Certified correlations of the spin-½ Heisenberg diamond chain

Each cell n ∈ ℤ has spins aₙ, bₙ and cₙ of length ½ (ħ = 1), and

H = Σₙ [aₙ·bₙ + aₙ·cₙ + bₙ·aₙ₊₁ + cₙ·aₙ₊₁ + bₙ·cₙ].

Bound the mean of O = aₙ·aₙ₊₁, averaged over n, in every ground state, and then other correlations.

Bounds are rounded outwards (lower ones down, upper ones up). Widths come from the printed bounds.

The spectrum of O runs from −0.75 to 0.25. A matrix-product state of bond dimension χ = 4 has energy at most U = −1.249999 per cell. A ground state of H is a trial state for H + tΣₙO, so if that operator's energy is at least L(t), then t⟨O⟩ ≥ L(t) − U.

For t = 0.25, that operator is the sum of the translates of

K = 0.15 a₁·b₁ + 0.85 a₂·b₂ + 0.15 a₁·c₁ + 0.85 a₂·c₂ + 0.85 b₁·a₂ + 0.15 b₂·a₃ + 0.85 c₁·a₂ + 0.15 c₂·a₃ + 0.5 b₁·c₁ + 0.5 b₂·c₂ + 0.125 a₁·a₂ + 0.125 a₂·a₃.

The sectors of K begin at −1.2231 for total spin ½, −1.091 for 3/2, −0.928 for 5/2 and 1.3125 for 7/2. So ⟨O⟩ ≥ (−1.224 + 1.249999)/0.25 ≥ 0.103.

Averaged over translations, any state's density matrix on the consecutive sites a₁, b₁, c₁, a₂, b₂, c₂, a₃, b₃, c₃, a₄, b₄ (written a₁…b₄) has equal marginals on its first and last eight spins. Minimizing the energy over all such matrices, at round values of t picked with hindsight from the optimization below, gives:

t | L(t) | ⟨O⟩
−0.01 | −1.2512547 | ≤ 0.12557
−0.005 | −1.2506262 | ≤ 0.12544
−0.002 | −1.25025019 | ≤ 0.12560
0.002 | −1.24975019 | ≥ 0.12440
0.005 | −1.2493762 | ≥ 0.12456
0.01 | −1.2487548 | ≥ 0.12442

With t optimized for each side (in places only coarsely), and shown rounded, the interval closes as follows. Each row rests on separate certificates, which are not printed, or keeps a smaller cluster's bound where that is better. At infinite t, H drops out, which leaves a bound on O alone, such as an end of its spectrum. Widths are fractions of the operator's spectral range.

best cluster tried of each length, by L(0) | L(0) | best t found (lower, upper) | ⟨O⟩ | width | time
a₁…a₂ | −1.75001 | 1.0, −∞ | −0.251 to 0.25 | 50% | 0.03 s
a₁…c₂ | −1.250001 | 0.0036, −∞ | 0.082 to 0.25 | 17% | 0.07 s
a₁…a₃ | −1.250001 | 0.0023, −∞ | 0.123 to 0.25 | 13% | 0.09 s
a₁…b₃ | −1.250001 | 0.0038, −0.0037 | 0.1244 to 0.1256 | 0.12% | 0.2 s
a₁…c₃ | −1.250001 | 0.0045, −0.00357 | 0.12456 to 0.12545 | 0.089% | 0.9 s
a₁…a₄ | −1.250001 | 0.0046, −0.00357 | 0.12456 to 0.12545 | 0.089% | 2 s
a₁…b₄ | −1.250001 | 0.0046, −0.0050 | 0.12456 to 0.12544 | 0.088% | 15 s

Without any U, a₁…b₄ allows −0.501 to 0.25; with U = −0.74999 (χ = 1), −0.501 to 0.25; with U = −1.15 (χ = 2), −0.044 to 0.241.

The same method bounds other means. The last two columns, from the density matrix that gives L(0) and from the trial state, are uncertified.

operator | spectral range | proved on a₁…b₄ | width | at L(0) | trial state
aₙ·bₙ | 1 | −0.2509 to −0.2491 | 0.18% | −0.2500 | −0.2500
cₙ·bₙ₊₁ | 1 | −0.0011 to 0.0011 | 0.22% | 0.0000 | 0.0000
aₙ·aₙ₊₁ | 1 | 0.12456 to 0.12544 | 0.088% | 0.12500 | 0.12500

The sign of ⟨cₙ·bₙ₊₁⟩ stays open.